First hole band in a continuum model of alternately twisted trilayer MoTe₂ at 1.5°

Take a moiré period of 13.4 nm and a mass of 0.6 mₑ, rounded so that a wave p = (h, j), in reciprocal vectors 60° apart, costs 19|p|² = 19(h² + hj + j²) meV. Summing over g = (1, 0), (−1, 1), (0, −1), and with illustrative couplings, one valley's holes see −10 Σ cos(g·r + 50°) in layer 1, −20 Σ cos(g·r − 50°) in layer 2 and −10 Σ cos(g·r + 50°) in layer 3. Tunnelling out of layer 2 multiplies by −9 Σ exp(iq·r), over q = (−1/3, −1/3), (2/3, −1/3), (−1/3, 2/3). Bloch vector k has p = k + G + K in layers 1 and 3 and k + G − K in layer 2, with K = (1/3, 1/3). G is any reciprocal vector. With bands E₁(k) ≤ E₂(k) ≤ …, bound the first one's width W and the gap Δ = min E₂ − max E₁, and test whether the band is topological.

Bounds not marked as approximate are rounded outwards (lower ones down, upper ones up), scaled squared distances up and margins down. Percentages and bounds on W and Δ come from the printed numbers.

The potential is at least −38.6 and the tunnelling at most 38.2 in norm, so H ≥ 19|p|² − 76.8. Using that on the waves beyond a cutoff, in the Schur complement, gives a lower matrix to set against Ritz's. At Γ and ±K, combine each wave with its turns by 120°, which takes (1, 0) to (−1, 1), and by 240°, weighted by 1, ωᵐ and ω²ᵐ, with ω = exp(2πi/3). H conserves this rotation index m, and the waves with |p|² ≤ 1/3 give these small matrices:

k | m | layer: diagonal entry | size of coupling | lowest level ≤ | with more waves
Γ | 0 | 1: 19/3 − 10 cos 50° ≈ −0.095; 2: 19/3 − 20 cos 50° ≈ −6.522; 3: 19/3 − 10 cos 50° ≈ −0.095 | 18, 18 | −28.966 | [−41.710, −41.709]
Γ | 1 | 1: 19/3 − 10 cos 170° ≈ 16.1814; 2: 19/3 − 20 cos 170° ≈ 26.0295; 3: 19/3 − 10 cos 170° ≈ 16.1814 | 9, 9 | 7.459 | [−18.537, −18.536]
Γ | 2 | 1: 19/3 − 10 cos 290° ≈ 2.913; 2: 19/3 − 20 cos 290° ≈ −0.507; 3: 19/3 − 10 cos 290° ≈ 2.913 | 9, 9 | −11.639 | [−19.970, −19.969]
K | 0 | 1: 19/3 − 10 cos 50° ≈ −0.095; 2: 0; 3: 19/3 − 10 cos 50° ≈ −0.095 | 9√3, 9√3 | −22.092 | [−41.845, −41.844]
K | 1 | 1: 19/3 − 10 cos 290° ≈ 2.9131; 3: 19/3 − 10 cos 290° ≈ 2.9131 | 0 | 2.914 | [−17.981, −17.980]
K | 2 | 1: 19/3 − 10 cos 170° ≈ 16.1814; 3: 19/3 − 10 cos 170° ≈ 16.1814 | 0 | 16.182 | [−17.996, −17.995]
−K | 0 | 1: 0; 2: 19/3 − 20 cos 50° ≈ −6.522; 3: 0 | 9√3, 9√3 | −25.546 | [−41.818, −41.817]
−K | 1 | 2: 19/3 − 20 cos 290° ≈ −0.507 | – | −0.507 | [−18.874, −18.873]
−K | 2 | 2: 19/3 − 20 cos 170° ≈ 26.0295 | – | 26.030 | [−17.797, −17.796]

In the whole zone |k| ≤ 1/√3, and one lower matrix serves for all levels below −16 if the omitted waves lie higher:

waves | omitted waves at least | upper − lower for E₁ and E₂ at the corners
36 | 19(√(13/3) − 1/√3)² − 76.8 ≈ −34 | no bound
63 | 19(√(19/3) − 1/√3)² − 76.8 ≈ −5 | up to about 14
108 | 19(√(31/3) − 1/√3)² − 76.8 ≈ 55 | up to about 0.082
162 | 19(√(49/3) − 1/√3)² − 76.8 ≈ 151 | up to about 0.00072
270 | 19(√(76/3) − 1/√3)² − 76.8 ≈ 300 | up to about 3.6×10⁻⁷

The rotations and a mirror with complex conjugation leave 1/6 of the zone, a triangle with corners Γ = (0, 0), K′ = (2/3, −1/3) and K = (1/3, 1/3) (K′ is equivalent to −K). Cut it into cells, and let μ ≤ E₁ be the lower matrix's least eigenvalue. For any point c, μ − 19|k − c|² is concave in k, so its least value at the corners bounds the whole cell. With rounded entries, four triangles give E₁ ≥ −43.009:

corners | μ there | c | 19 × squared distance to c | least difference
Γ, (1/3, −1/6), (1/6, 1/6) | −41.710, −41.773, −41.783 | (0.17, 0) | 0.550, 0.518, 0.518 | −42.301
(1/6, 1/6), (1/3, −1/6), K | −41.783, −41.773, −41.845 | (0.33, 0.09) | 0.381, 1.236, 1.141 | −43.009
(1/3, −1/6), (1/2, 0), K | −41.773, −41.818, −41.845 | (0.33, 0.09) | 1.236, 0.413, 1.141 | −43.009
(1/3, −1/6), K′, (1/2, 0) | −41.773, −41.818, −41.818 | (0.5, −0.17) | 0.518, 0.518, 0.550 | −42.368

From above, freeze each cell's lowest state at its centre. Its energy is convex in k, so the corners prove E₁ ≤ −40.511:

corners | frozen state's energy there
Γ, (1/3, −1/6), (1/6, 1/6) | −41.159, −41.230, −41.236
(1/6, 1/6), (1/3, −1/6), K | −41.607, −40.511, −40.644
(1/3, −1/6), (1/2, 0), K | −40.534, −41.647, −40.622
(1/3, −1/6), K′, (1/2, 0) | −41.259, −41.296, −41.286

E₂ is bounded from below like E₁, after adding to the lower matrix a large multiple of the projector on the centre's lowest state, which has rank one. Conversely, E₁ ≤ −41.84447 at K, E₁ ≥ −41.70963 at Γ and E₂ ≤ −19.96986 at Γ, so Δ ≤ 21.73977 and W ≥ 0.13484. The slack is the distance to that, as a share of it. Now bisect the worst cell repeatedly, each half keeping its parent's bound if that is better. Here the corner values and distances aren't rounded.

triangles, at most | min E₁ ≥ | max E₁ ≤ | min E₂ ≥ | W ≤ | slack | time
4 | −42.997 | −40.511 | −21.027 | 2.486 | 1744% | 1.9 s
16 | −42.124 | −41.407 | −19.971 | 0.717 | 432% | 8.7 s
64 | −41.887 | −41.677 | −19.970 | 0.210 | 56% | 35 s
256 | −41.84453 | −41.70962 | −19.96987 | 0.13491 | 0.052% | 93 s

So 0.13484 ≤ W ≤ 0.13491 and 21.73975 ≤ Δ ≤ 21.73977 meV. The band is isolated, with Δ/W ≥ 161, and has m = 0, 0 and 0 at Γ, K and −K. Up to sign, their sum is the Chern number modulo 3, so that is a multiple of 3, perhaps zero.

As the tunnelling varies from its 9 meV, these are the lowest state's m and the least margin by which it lies below the next:

tunnelling | Γ | K | −K
2 | 0, by 11 | 0, by 15 | 0, by 12
5 | 0, by 17 | 0, by 21 | 0, by 18
12 | 0, by 24 | 0, by 25 | 0, by 25
30 | 0, by 33 | 0, by 33 | 0, by 33